Two electrons in a cavity of radius 1.5, lowest ³Pᵉ state: a two-sided bound from Temple's inequality, and the terms that raise the lower bound

Electrons 1 and 2 move around a fixed centre. Their distances from it are a and b, and from each other u, and ∇ acts on the coordinates of both. A hard wall confines them to a ≤ 1.5 and b ≤ 1.5. E is the lowest level with orbital angular momentum 1 and even parity. In atomic units
  H = −∇²/2 + V, with V = 1/u.
The task is to bound E from both sides, without a basis set. Proved bounds are rounded outwards at each step, starting from unrounded values. The window and the final percentages come from the printed energies, and a number after “at most” is rounded up.

Use Hylleraas's coordinates s = a + b, t = a − b and u. Let p = ab, and let c = (a² + b² − u²)/(2ab) be the cosine of the angle at the centre. So V = 1/u, and the configurations are |t| ≤ u ≤ s, with a ≤ 1.5 and b ≤ 1.5. The Cartesian coordinates x₁, y₁, x₂, y₂ are measured from the centre. The lowest state with angular momentum 0 about the z axis is unique and has no nodes beyond those that its symmetry forces, so it is χ times a function of s, t and u that is even in t, where χ = x₁y₂ − y₁x₂. As ∇²χ = 0, ∇²(χf) = χΔf, where Δf = ∇²f + 2∇χ·∇f/χ. Then
  |∇s|² = 2, |∇t|² = 2, |∇u|² = 2, ∇s·∇t = 0, ∇s·∇u = s(1 − c)/u, ∇t·∇u = t(1 + c)/u, Δs = 4s/p, Δt = −4t/p, Δu = 8/u.

Let E₁ be the next level among states of this form, or the start of their continuum if there is none. On these states (H − E)(H − E₁) ≥ 0, as no level lies between. For a trial state with mean ⟨H⟩ < E₁ and variance σ² = ⟨H²⟩ − ⟨H⟩², that gives
  ⟨H⟩ − σ²/(E₁ − ⟨H⟩) ≤ E ≤ ⟨H⟩ (Temple's inequality).
E₁ may be replaced by a proved lower bound that is still above ⟨H⟩, but not by a variational estimate, which is too high. So first bound E₁ from below.

Leaving out the nonnegative term 1/u can only lower each level. What is left is K = −∇²/2. The particles move independently in the cavity, where an orbital has energy j²/4.5, where j is a zero of a spherical Bessel function. The two lowest states of this symmetry are 1p² (j² > 20.19) and 1d² (j² > 33.21). This proves E₁ ≥ 14.76.

So use E₁ ≥ 14.76. Now take ψ = χwP exp(−S), where w = 2.25 − 1.5s + 0.25s² − 0.25t² vanishes on the wall. For any function g,
  H(χg exp(−S)) = χ(Wg + ∇S·∇g − Δg/2) exp(−S), with W = V + ΔS/2 − |∇S|²/2.
The variance is the mean square of Hψ/ψ − ⟨H⟩, the deviation of the local energy. Each round shows how much of it lies in a few regions, but chooses its term by scanning a fixed list of 27 terms for P and 5 for S. A constant in a denominator is tried at two values, and the better is used. Terms are ranked by the lower bound that they give. The best term, one of the next four, the one with the lowest ⟨H⟩ and a few drawn at random are shortlisted and optimized more thoroughly, and the best of them is kept. A large variational calculation, which is no part of the proof, is done first to set the regions and the constants, to measure gains and to judge when to stop.
The tables below are only computed. Those of the shortlists use unrounded values, and leave out near-ties with the best. For each state that is kept, P is optimized again after S is rounded, and ⟨H⟩ and σ² are enclosed by quadrature with rigorous error bounds.

Start with S = 0 and P = 1.
Then ⟨H⟩ ≈ 10.180 and σ² ≤ 11.4. Temple's correction is at most 11.4/4.57 ≤ 2.50, which proves 7.68 ≤ E ≤ 10.19.

Round 1. Of six regions, which may overlap, those with the most variance are:
  region | probability | share of σ² | mean deviation there
  max(a, b) > 1.3 | 11% | 84% | 6.5
  c < −0.7 | 6% | 6% | −0.3
  c > 0.6 | 10% | 10% | 0.6
With all the parameters optimized again for each shortlisted term:
  term | its coefficient | ⟨H⟩ | σ² | lower bound
  s³ in P | −0.032 | 9.9214 | 2.00 | 9.508
  st⁴ in P | −0.16 | 10.1471 | 8.59 | 8.29
  su in P | −0.13 | 10.0509 | 2.87 | 9.442
  u in P | −0.36 | 10.2867 | 4.67 | 9.242
  s² + t² in S | 0.18 | 9.9508 | 1.24 | 9.693
  u⁴ in P | −0.021 | 10.0904 | 6.15 | 8.77
  u³/s in P | −0.16 | 10.2211 | 5.92 | 8.918
Keep s² + t² in S, although s³ in P gives a lower ⟨H⟩. Rounded, S = 0.18(s² + t²) and P = 1.
Then ⟨H⟩ ≈ 9.9567 and σ² ≤ 1.27. Temple's correction is at most 1.27/4.80 ≤ 0.265, which proves 9.691 ≤ E ≤ 9.957.

Round 2. Of six regions, which may overlap, those with the most variance are:
  region | probability | share of σ² | mean deviation there
  u < 0.75 | 10% | 36% | 1.5
  min(a, b) < 0.47 | 11% | 55% | 2.0
  s < 1.3 | 11% | 54% | 2.1
With all the parameters optimized again for each shortlisted term:
  term | its coefficient | ⟨H⟩ | σ² | lower bound
  s in S | −0.79 | 9.86739 | 0.126 | 9.8416
  u in P | 0.48 | 9.93039 | 0.936 | 9.737
  t⁴u in P | −0.060 | 9.93069 | 1.03 | 9.718
  u in S | −0.41 | 9.95035 | 1.03 | 9.735
  t²/(3 + u) in P | −0.79 | 9.91007 | 0.748 | 9.7558
Keep s in S. Rounded, S = 0.34(s² + t²) − 0.8s and P = 1.
Then ⟨H⟩ ≈ 9.86691 and σ² ≤ 0.125. Temple's correction is at most 0.125/4.89 ≤ 0.0256, which proves 9.8413 ≤ E ≤ 9.8670.

Round 3. Of six regions, which may overlap, those with the most variance are:
  region | probability | share of σ² | mean deviation there
  u < 0.75 | 9% | 59% | 0.73
  s < 1.3 | 8% | 17% | 0.10
  c > 0.6 | 10% | 60% | 0.65
With all the parameters optimized again for each shortlisted term:
  term | its coefficient | ⟨H⟩ | σ² | lower bound
  u³/s² in P | 0.079 | 9.85897 | 0.0741 | 9.8438
  su in P | 0.17 | 9.86118 | 0.0632 | 9.8483
  u in S | −0.19 | 9.85791 | 0.0314 | 9.8515
  u in P | 0.22 | 9.85680 | 0.0235 | 9.8520
  s²u in P | no gain (meaning under about 1% of what is left to gain)
  u² in P | 0.079 | 9.85979 | 0.0817 | 9.8431
  u/(3 + u) in P | 0.85 | 9.85637 | 0.0218 | 9.8519
Keep u in P, although u/(3 + u) in P gives a lower ⟨H⟩. Rounded, S = 0.356(s² + t²) − 0.73s and P = 1 + 0.23u.
Then ⟨H⟩ ≈ 9.857024 and σ² ≤ 0.0247. Temple's correction is at most 0.0247/4.90 ≤ 0.00505, which proves 9.85197 ≤ E ≤ 9.85703.

Round 4. Of six regions, which may overlap, those with the most variance are:
  region | probability | share of σ² | mean deviation there
  min(a, b) < 0.47 | 8% | 8% | −0.06
  max(a, b) > 1.3 | 6% | 30% | −0.06
  c > 0.6 | 8% | 19% | −0.13
With all the parameters optimized again for each shortlisted term:
  term | its coefficient | ⟨H⟩ | σ² | lower bound
  t²u² in P | −0.016 | 9.856513 | 0.0177 | 9.85291
  s² in P | 0.10 | 9.856030 | 0.0164 | 9.85269
  u³ in P | −0.0043 | 9.856235 | 0.0202 | 9.85211
  st⁴ in P | −0.011 | 9.856800 | 0.0217 | 9.85238
  s²t² in P | −0.015 | 9.856670 | 0.0154 | 9.85352
Keep s²t² in P, although s² in P gives a lower ⟨H⟩. Rounded, S = 0.337(s² + t²) − 0.67s and P = 1 + 0.25u − 0.014s²t².
Then ⟨H⟩ ≈ 9.856951 and σ² ≤ 0.0170. Temple's correction is at most 0.0170/4.90 ≤ 0.00347, which proves 9.85348 ≤ E ≤ 9.85696.

Round 5. Of six regions, which may overlap, those with the most variance are:
  region | probability | share of σ² | mean deviation there
  u < 0.75 | 7% | 12% | −0.10
  max(a, b) > 1.3 | 6% | 26% | −0.04
  c > 0.6 | 8% | 25% | −0.19
With all the parameters optimized again for each shortlisted term:
  term | its coefficient | ⟨H⟩ | σ² | lower bound
  s²u in P | −0.015 | 9.855387 | 0.00429 | 9.85451
  u² in P | −0.026 | 9.855562 | 0.00889 | 9.85375
  u⁴ in P | −0.0023 | 9.855726 | 0.00895 | 9.85390
  su in P | −0.056 | 9.855501 | 0.00700 | 9.85407
  t²/(3 + s) in P | 0.27 | 9.855758 | 0.00737 | 9.85426
Keep s²u in P. Rounded, S = 0.304(s² + t²) − 0.64s and P = 1 + 0.24u − 0.02s²t² − 0.014s²u.
Then ⟨H⟩ ≈ 9.8553663 and σ² ≤ 0.00427. Temple's correction is at most 0.00427/4.90 ≤ 8.72×10⁻⁴, which proves 9.854494 ≤ E ≤ 9.855367.

Round 6. Of six regions, which may overlap, those with the most variance are:
  region | probability | share of σ² | mean deviation there
  u < 0.75 | 8% | 14% | −0.037
  max(a, b) > 1.3 | 6% | 33% | −0.01
  c > 0.6 | 9% | 23% | −0.04
With all the parameters optimized again for each shortlisted term:
  term | its coefficient | ⟨H⟩ | σ² | lower bound
  t²u² in P | no gain
  s in P | −0.14 | 9.8555047 | 0.00320 | 9.854853
  u³/s² in P | −0.018 | 9.8552163 | 0.00311 | 9.854583
  1/(2 + 0.5s + 0.5t) + 1/(2 + 0.5s − 0.5t) in P | 10 | 9.8555013 | 0.00365 | 9.854758
  t²/s in P | 0.013 | 9.8553702 | 0.00414 | 9.854526
  t²u/s² in P | no gain
  t⁴ in P | −0.0043 | 9.8553799 | 0.00418 | 9.854528
Keep s in P, although u³/s² in P gives a lower ⟨H⟩. Rounded, S = 0.3(s² + t²) − 0.77s and P = 1 + 0.194u − 0.016s²t² − 0.0115s²u − 0.134s.
Then ⟨H⟩ ≈ 9.8555100 and σ² ≤ 0.00324. Temple's correction is at most 0.00324/4.90 ≤ 6.62×10⁻⁴, which proves 9.854847 ≤ E ≤ 9.855510.

Round 7. Of six regions, which may overlap, those with the most variance are:
  region | probability | share of σ² | mean deviation there
  max(a, b) > 1.3 | 6% | 15% | −0.027
  c < −0.7 | 7% | 17% | 0.079
  c > 0.6 | 9% | 20% | −0.061
With all the parameters optimized again for each shortlisted term:
  term | its coefficient | ⟨H⟩ | σ² | lower bound
  t²u² in P | −0.0025 | 9.8555050 | 0.00311 | 9.854870
  1/(2 + 0.5s + 0.5t) + 1/(2 + 0.5s − 0.5t) in P | −0.67 | 9.8554682 | 0.00258 | 9.854942
  u/(3 + u) in P | 0.34 | 9.8551376 | 8.13×10⁻⁴ | 9.854972
  s² in P | no gain
Keep u/(3 + u) in P. Rounded, S = 0.295(s² + t²) − 0.82s and P = 1 + 0.087u − 0.014s²t² − 0.0076s²u − 0.176s + 0.346u/(3 + u).
Then ⟨H⟩ ≈ 9.8551371 and σ² ≤ 8.26×10⁻⁴. Temple's correction is at most 8.26×10⁻⁴/4.90 ≤ 1.69×10⁻⁴, which proves 9.854968 ≤ E ≤ 9.855138.
Only seven rounds were planned, so stop here.

The window is 1.7×10⁻⁴ wide. The large variational calculation gives E ≈ 9.855109 and E₁ ≤ 15.76 (computed). So 83% of the window lies below E, and a better bound on E₁ could cut Temple's correction by at most 17%.